Ground-state bootstrap of a soft mode with two components

On the whole of ℝ², with ħ = 1, H = ½(p_x² + p_y²) + V and
  V = −0.5(x² + y²) + (x² + y²)² + 0.5x²y² + 0.5x.
Bound the ground energy E₀ on both sides.

Bounds, including derived ones, are rounded outwards (lower ones down, upper ones up). Widths, growth factors and percentages come from the printed numbers, and keep two significant digits.

Expanded, V = x⁴ + 2.5x²y² + y⁴ − 0.5x² − 0.5y² + 0.5x. The ground state is invariant under y → −y. The partial derivatives of V are
  V_x = 4x³ + 5xy² − x + 0.5
  V_y = 5x²y + 4y³ − y
Stationarity, ⟨[H, O]⟩ = 0, gives
  O = xp_x: ⟨p_x²⟩ = 4⟨x⁴⟩ + 5⟨x²y²⟩ − ⟨x²⟩ + 0.5⟨x⟩
  O = yp_y: ⟨p_y²⟩ = 5⟨x²y²⟩ + 4⟨y⁴⟩ − ⟨y²⟩
  O = p_x: 4⟨x³⟩ + 5⟨xy²⟩ − ⟨x⟩ + 0.5 = 0
So E₀ = ⟨ε⟩, with ε = 3x⁴ + 7.5x²y² + 3y⁴ − x² − y² + 0.75x.

Every state has ⟨O†O⟩ ≥ 0, and the ground state also has ⟨O†[H, O]⟩ ≥ 0, as O cannot lower its energy. For O = ∂_x + W, with a polynomial W, these are ⟨P⟩ ≥ 0 and ⟨N⟩ ≥ 0, where
  P = xV_x + W² − W_x, N = ½V_xx − 2WV_x + 0.5|∇W|², and likewise in the other variables.

From below:
  O = ∂_x + 0.3 + 1.4x − 0.3x² − 0.3y²: P₁ = 4.09x⁴ + 5.18x²y² + 0.09y⁴ − 0.84x³ − 0.84xy² + 0.78x² − 0.18y² + 1.94x − 1.31
  O = ∂_y + 1.4y − 0.1xy: P₂ = 5.01x²y² + 4y⁴ − 0.28xy² + 0.96y² + 0.1x − 1.4
  ε − 0.5P₁ − 0.5P₂ = 0.955x⁴ + 2.405x²y² + 0.955y⁴ + 0.42x³ + 0.56xy² − 1.39x² − 1.39y² − 0.27x + 1.355
This equals 0.76 + Σ vᵀGv, where the positive pivots of G's Gaussian elimination show that it is a sum of squares:
  v = (y², x², x, 1), G = [0.955, 0.9075, 0.17, −0.726; 0.9075, 0.955, 0.21, −0.73; 0.17, 0.21, 0.07, −0.135; −0.726, −0.73, −0.135, 0.595], pivots ≈ 0.96, 0.093, 0.014, 0.0096
  v = (xy, y), G = [0.59, 0.11; 0.11, 0.062], pivots ≈ 0.59, 0.041
Hence E₀ ≥ 0.76.

From above:
  O = ∂_x + 2.6x: N₃ = −20.8x⁴ − 26x²y² + 11.2x² + 2.5y² − 2.6x + 2.88
  O = ∂_y + 2.6y: N₄ = −26x²y² − 20.8y⁴ + 2.5x² + 11.2y² + 2.88
  −ε − 0.2N₃ − 0.2N₄ + 0.1V_x = 1.16x⁴ + 2.9x²y² + 1.16y⁴ + 0.4x³ + 0.5xy² − 1.74x² − 1.74y² − 0.33x − 1.102
This equals −1.83 + 0.725x²y² + vᵀGv:
  v = (y², x², x, 1), G = [1.16, 1.0875, 0.25, −0.87; 1.0875, 1.16, 0.2, −0.905; 0.25, 0.2, 0.07, −0.165; −0.87, −0.905, −0.165, 0.728], pivots ≈ 1.2, 0.14, 0.0077, 0.019
Hence E₀ ≤ 1.83.

Give weight 1 to x and y and weight 2 to each momentum. Both conditions, for all O up to a total weight, and stationarity, for products of two such O, form a semidefinite program in the moments. Its least and greatest ⟨H⟩ bound E₀, and its duals are checked exactly. The width between the bounds is relative to the zero-point energy, E₀ − min V ≈ 1.56.

constraints | free moments | lower | upper | width | seconds
⟨V⟩ with position moments only | 8 | −0.3581 | none | — | 0.02
weight 2, without ⟨O†[H, O]⟩ ≥ 0 | 7 | 0.82 | none | — | 0.02
weight 2 (8 operators) | 10 | 0.82 | 1.74 | 0.59 | 0.04
weight 3 (16 operators) | 20 | 1.1968 | 1.261 | 0.041 | 0.07
weight 4 (30 operators) | 30 | 1.202036 | 1.2032 | 7.5×10⁻⁴ | 0.2
weight 5 (50 operators) | 48 | 1.20206465 | 1.2020664 | 1.1×10⁻⁶ | 0.8
weight 6 (80 operators) | 65 | 1.20206471 | 1.20206474 | 1.9×10⁻⁸ | 2

Trial states give E₀ ≤ 1.215 (Hartree product) and E₀ ≤ 1.20206472 (44 oscillator states a variable). The bootstrap's upper bound passes the first at weight 4.

With constraints left out at weight 4, each bound's distance from the opposite end of the best interval, [1.20206471, 1.20206472], grows by the factor in brackets:

restriction | lower | upper
momenta appear in no product | 1.188 (×490) | 1.73 (×470)
no O above weight 2 mixes variables | 1.187 (×520) | 1.260 (×51)
⟨O†O⟩ only without momenta | 0.84 (×13000) | 1.271 (×61)
⟨O†O⟩ only to weight 3 | 1.1986 (×120) | 1.219 (×15)
no O of weight 4 acts on y | 1.1994 (×93) | 1.245 (×38)

The same constraints bound other means. The further columns are uncertified.

mean of | certified at weight 4 | a loose optimum at weight 2, without ⟨O†[H, O]⟩ ≥ 0 | Hartree product state
x | [−0.15604, −0.15505] | −0.098 | −0.15
x² | [0.29722, 0.29810] | 0.36 | 0.29
y² | [0.27643, 0.27729] | 0.36 | 0.27
x²y² | [0.07270, 0.07321] | 0.0035 | 0.080
x⁴ | [0.23824, 0.23897] | 0.28 | 0.23
p_x² | [0.9432, 0.9445] | 0.70 | 0.95

The covariance of x² and y² is in [−0.0100, −0.0089], so they are anticorrelated. The variance of x is at least 0.272, so the dipole sum rule makes its polarizability at least 4 × 0.272² ≥ 0.295. A Gaussian with variances 0.26 and 0.26, centred at (−0.14, 0), gives E₀ ≤ 1.2401, above the best upper bound by 2.4% of the zero-point energy.